H₅⁴⁺ as an irregular cluster: a two-sided bound from Temple's inequality, with the next level bounded by Sturmians

An electron moves around these fixed nuclei, with positions (x, y, z) in bohr:
  1: charge 1 at (−0.2, −0.8, −0.2)
  2: charge 1 at (0.2, 0.1, 0.5)
  3: charge 1 at (−0.8, 0.1, 0.2)
  4: charge 1 at (−0.2, 0.6, −0.4)
  5: charge 1 at (1.1, 0, 0)
E is the ground-state energy. In atomic units, without the constant repulsion between the nuclei, H = −∇²/2 + V, where V is the sum over the nuclei of −(charge)/(distance from the nucleus). Write Δ for ∇².
A variational calculation with many Gaussians gives E ≈ −4.1627 (computed). It guides the search, but the proof does not rely on it. The task is to bound E from both sides, without a basis set. Proved bounds are rounded outwards at each step, and the window comes from the printed bounds.

Let E₁ be the next level. On these states (H − E)(H − E₁) ≥ 0, as no level lies between. For a trial state with mean ⟨H⟩ < E₁ and variance σ² = ⟨H²⟩ − ⟨H⟩², that gives
  ⟨H⟩ − σ²/(E₁ − ⟨H⟩) ≤ E ≤ ⟨H⟩ (Temple's inequality).
E₁ may be replaced by a proved lower bound that is still above ⟨H⟩, but not by a variational estimate, which is too high. So first bound E₁ from below.

Let T = (k² − ∇²)/2. By the Birman–Schwinger principle, H has as many levels below −k²/2 as −kT⁻¹V has eigenvalues above k. For one nucleus of charge Z, that operator's eigenvalues are Z/n, and its eigenfunctions are the Sturmians of shell n, which are hydrogen-like orbitals that all have the exponent k. Keep the shells n ≤ N on each nucleus, and raise its other eigenvalues to Z/(N + 1). In the inner product ⟨f|T|g⟩, that gives
  −kT⁻¹V ≤ C + F,
where the number C is the sum of Z/(N + 1) over the nuclei, and F is the sum of Z(1/n − 1/(N + 1)) times the projection on each shell that is kept. F has finite rank, so its eigenvalues are those of a small matrix of the Sturmians' overlaps. These are polynomials times exponentials, such as (1 + kR) exp(−kR) for two 1s Sturmians a distance R apart. If C plus F's second largest eigenvalue on these states is at most k, then E₁ ≥ −k²/2. Here are the smallest such k, rounded up, as shells are added:
  N | size of the matrix | C | k | F's two largest eigenvalues | −k²/2, rounded down
  1 | 5 | 2.500 | 3.02 | 0.747, 0.511 | −4.57
  2 | 25 | 1.667 | 2.48 | 1.480, 0.805 | −3.08
  3 | 70 | 1.250 | 2.38 | 1.928, 1.119 | −2.84
At k = 2.38, the condition was verified in interval arithmetic, which proves E₁ ≥ −2.84.

Terms that are alike share a coefficient, and are written as sums:
  Σ is over all the nuclei
  Σ_A is over nucleus 1
  Σ_B is over nucleus 2
  Σ_C is over nucleus 3
  Σ_D is over nucleus 4
  Σ_K is over the pair (3, 4), 0.98 apart
  Σ_L is over the pair (2, 3), 1.0 apart
  Σ_M is over the pair (2, 5), 1.0 apart
  Σ_N is over the pair (2, 4), 1.1 apart
  Σ_P is over the pair (1, 2), 1.2 apart
  Σ_T is over the triple (2, 3, 4)
  Σ_U is over the triple (1, 2, 3)
Inside a sum, a, b and d are the electron's distances from the first, second and third nucleus. So |∇a| = 1 and Δa = 2/a, and c = ∇a·∇b is the cosine of the angle between the directions to the two nuclei. Also r² = x² + y² + z².

Now take ψ = P, with P a combination of Slater-like functions, so that Hψ = VP − ΔP/2. The variance is the mean square of Hψ/ψ − ⟨H⟩, the deviation of the local energy. The tables of regions show where that is large, but do not steer the search. Each round scans a fixed list of functions, with exponents and constants sized from the variational calculation, skipping any that are nearly combinations of those in use. Of the candidates that do not raise ⟨H⟩ too far, it keeps the one that gives the least σ². The others shown are sampled afterwards, favouring a low σ² or ⟨H⟩ but leaving out near-ties with the one kept. These rounds are only computed, and the last state is then treated rigorously.

Using the computed E, draw an exponent at random near 0.9√(−2E), and round it. Start with equal orbitals on all the nuclei, P = Σ(exp(−2.7a)).
Then ⟨H⟩ ≈ −3.81 and σ² ≈ 8.7. Temple's correction is about 8.7/0.97 ≈ 9.0.

Round 1. The variance comes from these regions:
  region | probability | share of σ² | mean deviation there
  within 0.3 of nucleus 1 | 3% | 19% | 5
  within 0.3 of nucleus 2 | 4% | 14% | 3
  within 0.3 of nucleus 3 | 4% | 16% | 3
  within 0.3 of nucleus 4 | 3% | 17% | 4
  within 0.3 of nucleus 5 | 3% | 21% | 5
  elsewhere | 83% | 13% | −0.8
Some of the candidates have these Laplacians:
  f = exp(−2.7√(2 + r²)), Δf = (7.29r²/(2 + r²) + 2.7r²/((2 + r²)√(2 + r²)) − 8.1/√(2 + r²)) exp(−2.7√(2 + r²)).
  f = r² exp(−2.7√(0.5 + r²)), Δf = (6 + 7.29r⁴/(0.5 + r²) + 2.7r⁴/((0.5 + r²)√(0.5 + r²)) − 18.9r²/√(0.5 + r²)) exp(−2.7√(0.5 + r²)).
  f = Σ_P(ab exp(−1.35a − 1.35b)), Δf = Σ_P((2a/b + 2b/a − 2.7a(2 + c) − 2.7b(2 + c) + 2c + 3.645ab(1 + c)) exp(−1.35a − 1.35b)).
  f = Σ_K(b² exp(−2.7a)), Δf = Σ_K((6 − 5.4b²/a + 7.29b² − 10.8bc) exp(−2.7a)).
  f = Σ_P(exp(−2.7b)/(2 + a)), Δf = Σ_P((−5.4/(b(2 + a)) + 7.29/(2 + a) − 2/(a(2 + a)²) + 5.4c/(2 + a)² + 2/(2 + a)³) exp(−2.7b)).
With the coefficients that minimize σ² for each of the 90 candidates, the results include:
  function | its coefficient | ⟨H⟩ | σ²
  exp(−2.7√(2 + r²)) | 99 | −4.129 | 0.162
  r² exp(−2.7√(0.5 + r²)) | 23 | −3.521 | 1.73
  Σ_P(ab exp(−1.35a − 1.35b)) | 8.0 | −3.882 | 1.20
  Σ_K(b² exp(−2.7a)) | 0.94 | −3.660 | 8.05
  Σ_P(exp(−2.7b)/(2 + a)) | 1.2 | −3.842 | 8.53
Keep exp(−2.7√(2 + r²)). Rounded, P = Σ(exp(−2.7a)) + 100 exp(−2.7√(2 + r²)).
Then ⟨H⟩ ≈ −4.13 and σ² ≈ 0.16. Temple's correction is about 0.16/1.3 ≈ 0.12.

Round 2. The variance comes from these regions:
  region | probability | share of σ² | mean deviation there
  within 0.3 of nucleus 1 | 1% | 4% | −0.1
  within 0.3 of nucleus 2 | 3% | 16% | −0.9
  within 0.3 of nucleus 3 | 2% | 6% | −0.6
  within 0.3 of nucleus 4 | 2% | 4% | −0.5
  within 0.3 of nucleus 5 | 1% | 15% | 0.6
  elsewhere | 91% | 55% | 0.04
Some of the candidates have these Laplacians:
  f = Σ_M((a − b)² exp(−1.35a − 1.35b)), Δf = Σ_M((4(a − b)/a − 2.7(a − b)²/a − 4(a − b)/b − 2.7(a − b)²/b + 4(1 − c) + 3.645(1 + c)(a − b)²) exp(−1.35a − 1.35b)).
  f = Σ_N(exp(−1.35a − 1.35b)/(a + b)), Δf = Σ_N((−2.7/(a(a + b)) − 2.7/(b(a + b)) + 3.645(1 + c)/(a + b) − 2/(a(a + b)²) − 2/(b(a + b)²) + 5.4(1 + c)/(a + b)² + 4(1 + c)/(a + b)³) exp(−1.35a − 1.35b)).
With the coefficients that minimize σ² for each of the 89 candidates, the results include:
  function | its coefficient | ⟨H⟩ | σ²
  Σ_M((a − b)² exp(−1.35a − 1.35b)) | no gain (meaning under about 1%)
  r² exp(−2.7√(0.5 + r²)) | −2.6 | −4.142 | 0.142
  Σ_N(exp(−1.35a − 1.35b)/(a + b)) | 1.6 | −4.136 | 0.131
  Σ_T((a + b + d) exp(−0.9a − 0.9b − 0.9d)) | 1.1 | −4.132 | 0.155
Keep Σ_N(exp(−1.35a − 1.35b)/(a + b)). Rounded, P = Σ(exp(−2.7a)) + 100 exp(−2.7√(2 + r²)) + 1.6 Σ_N(exp(−1.35a − 1.35b)/(a + b)).
Then ⟨H⟩ ≈ −4.14 and σ² ≈ 0.13. Temple's correction is about 0.13/1.3 ≈ 0.10.

Round 3. The variance comes from these regions:
  region | probability | share of σ² | mean deviation there
  within 0.3 of nucleus 1 | 1% | 4% | −0.1
  within 0.3 of nucleus 2 | 3% | 7% | −0.5
  within 0.3 of nucleus 3 | 2% | 9% | −0.7
  within 0.3 of nucleus 4 | 2% | 6% | within ±0.05
  within 0.3 of nucleus 5 | 1% | 16% | 0.5
  elsewhere | 91% | 58% | 0.03
Some of the candidates have these Laplacians:
  f = Σ_D(a exp(−10a)), Δf = Σ_D((2/a − 40 + 100a) exp(−10a)).
  f = Σ_L(ab exp(−1.35a − 1.35b)), Δf = Σ_L((2a/b + 2b/a − 2.7a(2 + c) − 2.7b(2 + c) + 2c + 3.645ab(1 + c)) exp(−1.35a − 1.35b)).
  f = Σ_N(exp(−2.7a)/(2 + b)), Δf = Σ_N((−5.4/(a(2 + b)) + 7.29/(2 + b) − 2/(b(2 + b)²) + 5.4c/(2 + b)² + 2/(2 + b)³) exp(−2.7a)).
  f = Σ_L(exp(−1.35a − 1.35b)/(a + b)), Δf = Σ_L((−2.7/(a(a + b)) − 2.7/(b(a + b)) + 3.645(1 + c)/(a + b) − 2/(a(a + b)²) − 2/(b(a + b)²) + 5.4(1 + c)/(a + b)² + 4(1 + c)/(a + b)³) exp(−1.35a − 1.35b)).
With the coefficients that minimize σ² for each of the 88 candidates, the results include:
  function | its coefficient | ⟨H⟩ | σ²
  Σ_D(a exp(−10a)) | 0.62 | −4.136 | 0.128
  Σ_L(ab exp(−1.35a − 1.35b)) | −2.2 | −4.139 | 0.110
  Σ_N(exp(−2.7a)/(2 + b)) | 1.0 | −4.137 | 0.121
  Σ_U(abd exp(−0.9a − 0.9b − 0.9d)) | −1.6 | −4.144 | 0.107
  Σ_L(exp(−1.35a − 1.35b)/(a + b)) | 1.3 | −4.142 | 0.109
Keep Σ_U(abd exp(−0.9a − 0.9b − 0.9d)). Rounded, P = Σ(exp(−2.7a)) + 120 exp(−2.7√(2 + r²)) + 2 Σ_N(exp(−1.35a − 1.35b)/(a + b)) − 1.6 Σ_U(abd exp(−0.9a − 0.9b − 0.9d)).
Then ⟨H⟩ ≈ −4.144 and σ² ≈ 0.11. Temple's correction is about 0.11/1.3 ≈ 0.085.

Round 4. The variance comes from these regions:
  region | probability | share of σ² | mean deviation there
  within 0.3 of nucleus 1 | 2% | 5% | within ±0.05
  within 0.3 of nucleus 2 | 3% | 6% | −0.34
  within 0.3 of nucleus 3 | 2% | 9% | −0.6
  within 0.3 of nucleus 4 | 2% | 6% | −0.1
  within 0.3 of nucleus 5 | 1% | 13% | 0.2
  in between | 90% | 60% | 0.02
  over 2 from every nucleus | under 0.5% | 1% | −0.7
Some of the candidates have these Laplacians:
  f = x² exp(−4√(0.5 + r²)), Δf = (2 + 16r²x²/(0.5 + r²) + 4r²x²/((0.5 + r²)√(0.5 + r²)) − 28x²/√(0.5 + r²)) exp(−4√(0.5 + r²)).
  f = Σ_A(exp(−4a)), Δf = Σ_A((16 − 8/a) exp(−4a)).
  f = Σ_B(a² exp(−2.7a)), Δf = Σ_B((6 − 16.2a + 7.29a²) exp(−2.7a)).
  f = z exp(−4√(2 + r²)), Δf = (16r²z/(2 + r²) + 4r²z/((2 + r²)√(2 + r²)) − 20z/√(2 + r²)) exp(−4√(2 + r²)).
With the coefficients that minimize σ² for each of the 87 candidates, the results include:
  function | its coefficient | ⟨H⟩ | σ²
  x² exp(−4√(0.5 + r²)) | 19 | −4.146 | 0.0886
  Σ_A(exp(−4a)) | −0.085 | −4.144 | 0.105
  Σ_B(a² exp(−2.7a)) | −0.90 | −4.143 | 0.104
  Σ_K(b² exp(−2.7a)) | no gain
  Σ_N(exp(−2.7a)/(2 + b)) | 0.88 | −4.144 | 0.100
  z exp(−4√(2 + r²)) | 120 | −4.149 | 0.0961
  Σ_L(exp(−1.35a − 1.35b)/(a + b)) | 1.1 | −4.148 | 0.0915
Keep x² exp(−4√(0.5 + r²)). Rounded, P = Σ(exp(−2.7a)) + 120 exp(−2.7√(2 + r²)) + 2 Σ_N(exp(−1.35a − 1.35b)/(a + b)) − 1.7 Σ_U(abd exp(−0.9a − 0.9b − 0.9d)) + 20x² exp(−4√(0.5 + r²)).
Then ⟨H⟩ ≈ −4.147 and σ² ≈ 0.089. Temple's correction is about 0.089/1.3 ≈ 0.068.

Round 5. The variance comes from these regions:
  region | probability | share of σ² | mean deviation there
  within 0.3 of nucleus 1 | 2% | 6% | −0.1
  within 0.3 of nucleus 2 | 3% | 10% | −0.4
  within 0.3 of nucleus 3 | 2% | 7% | −0.4
  within 0.3 of nucleus 4 | 2% | 7% | −0.2
  within 0.3 of nucleus 5 | 1% | 10% | 0.2
  in between | 90% | 58% | 0.03
  over 2 from every nucleus | under 0.5% | 2% | −0.8
Some of the candidates have these Laplacians:
  f = Σ_C(exp(−2.7a)), Δf = Σ_C((7.29 − 5.4/a) exp(−2.7a)).
With the coefficients that minimize σ² for each of the 86 candidates, the results include:
  function | its coefficient | ⟨H⟩ | σ²
  Σ_T((a + b + d) exp(−0.9a − 0.9b − 0.9d)) | 1.8 | −4.151 | 0.0775
  r² exp(−2.7√(0.5 + r²)) | −1.0 | −4.147 | 0.0877
  z exp(−4√(2 + r²)) | 120 | −4.152 | 0.0786
  Σ_L(exp(−1.35a − 1.35b)/(a + b)) | 1.1 | −4.150 | 0.0733
  Σ_C(exp(−2.7a)) | 0.17 | −4.148 | 0.0862
Keep Σ_L(exp(−1.35a − 1.35b)/(a + b)). Rounded, P = Σ(exp(−2.7a)) + 130 exp(−2.7√(2 + r²)) + 2 Σ_N(exp(−1.35a − 1.35b)/(a + b)) − 2 Σ_U(abd exp(−0.9a − 0.9b − 0.9d)) + 20x² exp(−4√(0.5 + r²)) + Σ_L(exp(−1.35a − 1.35b)/(a + b)).
Then ⟨H⟩ ≈ −4.150 and σ² ≈ 0.075. Temple's correction is about 0.075/1.3 ≈ 0.058.

Round 6. The variance comes from these regions:
  region | probability | share of σ² | mean deviation there
  within 0.3 of nucleus 1 | 2% | 6% | −0.2
  within 0.3 of nucleus 2 | 3% | 10% | −0.29
  within 0.3 of nucleus 3 | 2% | 4% | −0.21
  within 0.3 of nucleus 4 | 2% | 7% | −0.34
  within 0.3 of nucleus 5 | 1% | 8% | within ±0.05
  in between | 90% | 62% | 0.03
  over 2 from every nucleus | under 0.5% | 3% | −0.8
Some of the candidates have these Laplacians:
  f = Σ_K(exp(−2.7a)/(1 + b)), Δf = Σ_K((−5.4/(a(1 + b)) + 7.29/(1 + b) − 2/(b(1 + b)²) + 5.4c/(1 + b)² + 2/(1 + b)³) exp(−2.7a)).
  f = Σ_K((b² − a²) exp(−10b)), Δf = Σ_K((20a²/b − 60b − 100a² + 40ac + 100b²) exp(−10b)).
  f = Σ_N(exp(−5a − 5b)), Δf = Σ_N((−10/a − 10/b + 50 + 50c) exp(−5a − 5b)).
With the coefficients that minimize σ² for each of the 85 candidates, the results include:
  function | its coefficient | ⟨H⟩ | σ²
  z exp(−4√(2 + r²)) | 120 | −4.154 | 0.0645
  Σ_K(exp(−2.7a)/(1 + b)) | no gain
  Σ_K((b² − a²) exp(−10b)) | 0.053 | −4.151 | 0.0715
  Σ_N(exp(−5a − 5b)) | −57 | −4.152 | 0.0608
  Σ_T((a + b + d) exp(−0.9a − 0.9b − 0.9d)) | 1.8 | −4.154 | 0.0631
Keep Σ_N(exp(−5a − 5b)). Rounded, P = Σ(exp(−2.7a)) + 120 exp(−2.7√(2 + r²)) + 4 Σ_N(exp(−1.35a − 1.35b)/(a + b)) − Σ_U(abd exp(−0.9a − 0.9b − 0.9d)) + 23x² exp(−4√(0.5 + r²)) + 1.1 Σ_L(exp(−1.35a − 1.35b)/(a + b)) − 57 Σ_N(exp(−5a − 5b)).
Then ⟨H⟩ ≈ −4.152 and σ² ≈ 0.063. Temple's correction is about 0.063/1.3 ≈ 0.048.
In one more round, the best candidate cuts σ² by less than 13%, so stop here.

For the last state kept, integration with interval arithmetic on boxes, with separate bounds at the nuclei and far away, gives −4.1540 ≤ ⟨H⟩ ≤ −4.1495 and σ² ≤ 0.0634. Temple's correction is at most 0.0634/1.30 ≤ 0.0488, which proves −4.2028 ≤ E ≤ −4.1495, a window of 0.053.